Electrons at fillings 1/7, 1/3 and 4/9 of the lowest Landau level, in a square quantum well

Spin-polarized electrons on the infinite plane are confined to the lowest Landau level, with ν particles per flux quantum. Lengths are in magnetic lengths ℓ, and energies in e²/ℓ. The heights z and z′ are averaged over the lowest subband of a well of width 2, with density ∝ sin²(πz/2). The pair potential is v(r) = ⟨1/√(r² + (z − z′)²)⟩, with transform v̂(k) = (2π/k)⟨exp(−k|z − z′|)⟩. We bound ε, the least interaction energy per particle less the uniform mean field, in this projected model.

Bounds are rounded outwards: lower ones and their terms down, and upper ones (the trial states' energies) up. Gaps and percentages come from the printed numbers.

The guiding centres Rⱼ have a structure factor s = ⟨|Σⱼ exp(ik·Rⱼ)|²⟩/N ≥ 0, averaged over angles and without the mean density's peak. Write x = k² and [f] = ∫s f exp(−x/2) dx. A particle has on average aₘ = 2ν − 2(−1)ᵐ + [Lₘ] ≥ 0 partners of relative angular momentum m, with Laguerre's Lₘ(x). The statistics make aₘ = 0 for even m. With U = v̂/(4π), ε = ε₀ + [U]/2, where ε₀ = −½∫U exp(−x/2) dx = −0.47787, rounded down. Since s ≥ 0, any W ≤ U has [W] ≤ [U]. A certificate is a W whose moment the constraints bound from below. Interval arithmetic proves each inequality for all x > 0.

Those are the pair constraints. For three-fermion operators O, ⟨O†O + OO†⟩ ≥ 0 gives matrix conditions on the same unknowns. T2 is for a pair with odd m and a hole with angular momentum j about it, up to some m + j. Its diagonal is aₘ/4 + [ψ] ≥ 1, where ψ = 2(i!/(i + l)!) xˡ Lᵢ⁽ˡ⁾(x)² exp(−x/2), i = min(m, j) and l = |m − j|. T1 is for three particles, up to some total angular momentum, and starts with 3a₁ + a₃ ≥ 16 − 16/(3ν).

ν = 1/7.
W = 0.353L₀ + 0.106L₁ + 0.035L₂ + 0.012L₃ = 0.506 − 0.212x + 0.071x²/2 − 0.012x³/6 ≤ U

x | 0.5 | 1 | 1.5 | 2 | 4 | 7.3 | 10 | 15
U | 0.5393 | 0.3448 | 0.2616 | 0.2136 | 0.1275 | 0.0789 | 0.0606 | 0.0427
W | 0.4086 | 0.3275 | 0.2611 | 0.2080 | 0.0980 | 0.0722 | −0.0640 | −1.437

So [W] = 0.54 − 1.012ν + 0.106a₁ + 0.012a₃, and ε ≥ −0.47787 + 0.19771 = −0.28016.

ν = 1/3. Use T2 for m = 1 and j = 2, with ψ = x(2 − x)² exp(−x/2). The optimum with pair constraints alone violates it, with a₁/4 + [ψ] = 0.851.
W = 0.298L₀ + 0.0713L₁ + 0.0137L₂ + 0.0016L₃ + 0.0112ψ = 0.3846 − 0.1035x + 0.0185x²/2 − 0.0016x³/6 + 0.0112ψ ≤ U

x | 0.5 | 1 | 2.4 | 4 | 6.1 | 13.2
U | 0.5393 | 0.3448 | 0.1872 | 0.1275 | 0.0913 | 0.0478
W | 0.3449 | 0.2969 | 0.1871 | 0.1258 | 0.0913 | 0.0420

So [W] = 0.4888 − 0.7692ν + 0.0685a₁ + 0.0016a₃ + 0.0112(a₁/4 + [ψ] − 1), and ε ≥ −0.47787 + 0.11620 = −0.36167.

ν = 4/9.
W = 0.2909L₀ + 0.0646L₁ + 0.017L₂ + 0.0053L₃ = 0.3778 − 0.1145x + 0.0329x²/2 − 0.0053x³/6 ≤ U

x | 0.5 | 1 | 2 | 3 | 4 | 6 | 10 | 15
U | 0.5393 | 0.3448 | 0.2136 | 0.1587 | 0.1275 | 0.0926 | 0.0606 | 0.0427
W | 0.3246 | 0.2789 | 0.2075 | 0.1585 | 0.1265 | 0.0922 | −0.0055 | −0.6197

So [W] ≥ 0.16137 + 0.0487a₁ + 0.0053(3a₁ + a₃ − 4), and ε ≥ −0.47787 + 0.08068 = −0.39719.

Upper bounds come from Hartree–Fock states. Uniform occupation gives νε₀, and each density wave adds its direct energy less its exchange.

State | ν = 1/7 | ν = 1/3 | ν = 4/9
uniform occupation | −0.0682 | −0.1592 | −0.2123
stripes | −0.2168 (period 5.9) | −0.3048 (period 4.4) | −0.3386 (period 4.2)
triangular Wigner crystal | −0.2521 | −0.3303 | −0.3531
triangular crystal of 2-particle bubbles | −0.1604 | −0.2987 | −0.3408

Optimized lower bounds follow, first from the pair constraints up to a given m, and last with one group of them left out.

Constraints | ν = 1/7 | ν = 1/3 | ν = 4/9 | Time
s ≥ 0 alone | −0.4779 | −0.4779 | −0.4779 | –
m ≤ 1 | −0.3142 | −0.3721 | −0.4011 | 0.04 s
m ≤ 3 | −0.2791 | −0.3633 | −0.4000 | 0.05 s
m ≤ 5 | −0.2670 | −0.3633 | −0.3985 | 0.06 s
m ≤ 7 | −0.2625 | −0.3633 | −0.3984 | 0.07 s
m ≤ 11 | −0.2608 | −0.3624 | −0.3981 | 0.1 s
m ≤ 15 | −0.2607 | −0.3621 | −0.3981 | 0.1 s
m ≤ 19 | −0.2607 | −0.3620 | −0.3981 | 0.1 s
pairs and T1 to 15 | −0.2607 | −0.3620 | −0.3931 | 0.2 s
pairs and T2 to 4 | −0.2607 | −0.3610 | −0.3977 | 0.1 s
pairs and T2 to 10 | −0.2607 | −0.3565 | −0.3842 | 0.3 s
pairs and T1 to 15 and T2 to 16 | −0.2605 | −0.3548 | −0.3830 | 0.9 s
m ≤ 19 without the statistics' zeros | −0.2607 | −0.3630 | −0.3992 | –
m ≤ 19 without aₘ ≥ 0 | −0.3629 | −0.3884 | −0.4034 | –

With gaps relative to the best trial state's gain over uniform occupation:
At ν = 1/7, −0.2605 ≤ ε ≤ −0.2521 (4.6%); T1 and T2 close 2.3% of the gap that pairs leave.
At ν = 1/3, −0.3548 ≤ ε ≤ −0.3303 (14%); T1 and T2 close 23% of the gap that pairs leave.
At ν = 4/9, −0.3830 ≤ ε ≤ −0.3531 (21%); T1 and T2 close 34% of the gap that pairs leave.

The first amplitudes at the relaxations' optima are uncertified, and 0 means under 0.0005.

m | 1 | 3 | 5 | 7
pseudopotential Vₘ | 0.426 | 0.274 | 0.217 | 0.185
ν = 1/7: aₘ with pair constraints | 0 | 0 | 0 | 0
with T1 and T2 | 0 | 0 | 0 | 0
in the best trial state | 0 | 0.01 | 0.10 | 0.39
ν = 1/3: aₘ with pair constraints | 0 | 0.38 | 4.95 | 0.90
with T1 and T2 | 0 | 1.51 | 2.27 | 1.17
in the best trial state | 0.28 | 1.40 | 2.08 | 1.52
ν = 4/9: aₘ with pair constraints | 0 | 3.39 | 3.17 | 0
with T1 and T2 | 0.35 | 3.08 | 1.89 | 1.00
in the best trial state | 0.83 | 2.31 | 2.05 | 1.29